Is the ground state in a magnetic field rotationally symmetric?

(a) A particle in the plane has H = −∇² − BL + B²r²/4 + v, with L its angular momentum, B = 1 and v = r² + 16/r. Let E(m) be its lowest energy with L = m. Without a field the ground state has m = 0. Prove or refute that it still has.
(b) As in (a), with B = 2.
(c) As in (a), with B = 4.

Bounds are rounded outwards (lower ones down, upper ones up). Differences and percentages come from the rounded numbers as printed.

(a) For ψ = rᵐe^(imθ)f(r) with m ≥ 0, f is a radial function in 2m + 2 dimensions with V = v + B²r²/4 − mB, and E(−m) = E(m) + 2mB.

For m = 2, V = 5r²/4 − 2 + 16/r. Take f = φ = r^(11/2) e^(−4r), so that f′/φ = 11/(2r) − 4. Averaging over the normalized φ², ⟨rⁿ⁺¹⟩/⟨rⁿ⟩ = (n + 17)/8, so ⟨1/r²⟩ = 4/15, ⟨1/r⟩ = 1/2 and ⟨r²⟩ = 153/32. Then
  kinetic = ⟨16 − 44/r + 121/(4r²)⟩ = 16 − 22 + 121/15 = 31/15
  potential = ⟨5r²/4 − 2 + 16/r⟩ = 765/128 − 2 + 8 = 1533/128
and E(2) ≤ 31/15 + 1533/128 = 26963/1920 < 14.044.

For m = 0, V = 5r²/4 + 16/r. For real W(r), integrating ‖ψ′ + Wψ‖² by parts gives H = A†A + U, with A = d/dr + W and U = V + div W − W², where div W = W′ + W/r (it is enough to treat ψ that vanish near r = 0). As A†A ≥ 0, E(0) ≥ inf U, and a number lies under U if the difference can be written with no negative term. With W = br + a, U = (5/4 − b²)r² − 2abr + 2b − a² + (a + 16)/r, and inf U is largest near a = −1.82 and b = 1.12. For W = 11r/10 − 9/5,
  div W = 11/5 − 9/(5r) and W² = 121r²/100 − 99r/25 + 81/25
  U = r²/25 + 99r/25 − 26/25 + 71/(5r)
  r(U − 352/25) = r³/25 + 99r²/25 − 378r/25 + 71/5 = (r − 2)²(r/25 + 28/25) + 3(r − 9/5)² ≥ 0
so E(0) ≥ 352/25 = 14.08.

So the claim is false. Uncertified, the levels for m = 0 to 4 are 14.8449, 14.1533, 13.9932, 14.2083 and 14.6736. The proved E(0) − E(2) ≥ 14.08 − 14.044 = 0.036 is 4.2% of the numerical difference.

(b) For m = 4, V = 2r² − 8 + 16/r. The state f = e^(−a²r²/2) has ⟨rⁿ⁺²⟩/⟨rⁿ⟩ = (n + 10)/(2a²) and ⟨r⟩ = 315√π/(256a), and kinetic energy 5a². So ⟨H⟩ = 5a² + 10/a² − 8 + 35√π·a/8, which has a minimum near a = 1.03, and a = 1 gives E(4) ≤ 5 + 10 − 8 + 35√π/8 = 7 + 35√π/8 < 14.76.

For m = 0, V = 2r² + 16/r. With W = ar, U = (2 − a²)r² + 2a + 16/r, and inf U is largest near a = 0.377. For W = r/2,
  div W = 1 and W² = r²/4
  U = 7r²/4 + 1 + 16/r
  r(U − 46/3) = 7r³/4 − 43r/3 + 16 = (r − 5/3)²(7r/4 + 144/25) + 11r²/150 + r/180 ≥ 0
so E(0) ≥ 46/3 > 15.33.

So the claim is false. Uncertified, the levels for m = 0 to 5 are 17.543, 15.967, 15.102, 14.719, 14.645 and 14.775. The proved E(0) − E(4) ≥ 15.33 − 14.76 = 0.57 is 20% of the numerical difference.

(c) For m = 5, V = 5r² − 20 + 16/r. The state f = e^(−a²r²/2) has ⟨rⁿ⁺²⟩/⟨rⁿ⟩ = (n + 12)/(2a²) and ⟨r⟩ = 693√π/(512a), and kinetic energy 6a². So ⟨H⟩ = 6a² + 30/a² − 20 + 63√π·a/16, which has a minimum near a = 1.37, and a = 4/3 gives E(5) ≤ 32/3 + 135/8 − 20 + 21√π/4 = 181/24 + 21√π/4 < 16.85.

For m = 0, V = 5r² + 16/r. With W = ar, U = (5 − a²)r² + 2a + 16/r, and inf U is largest near a = 0.685. For W = r,
  div W = 2 and W² = r²
  U = 4r² + 2 + 16/r
  r(U − 83/4) = 4r³ − 75r/4 + 16 = (r − 5/4)²(4r + 10) + 3/8 ≥ 0
so E(0) ≥ 83/4 = 20.75.

So the claim is false. Uncertified, the levels for m = 0 to 5 are 24.345, 21.130, 19.162, 17.958, 17.215 and 16.762. The proved E(0) − E(5) ≥ 20.75 − 16.85 = 3.9 is 51% of the numerical difference.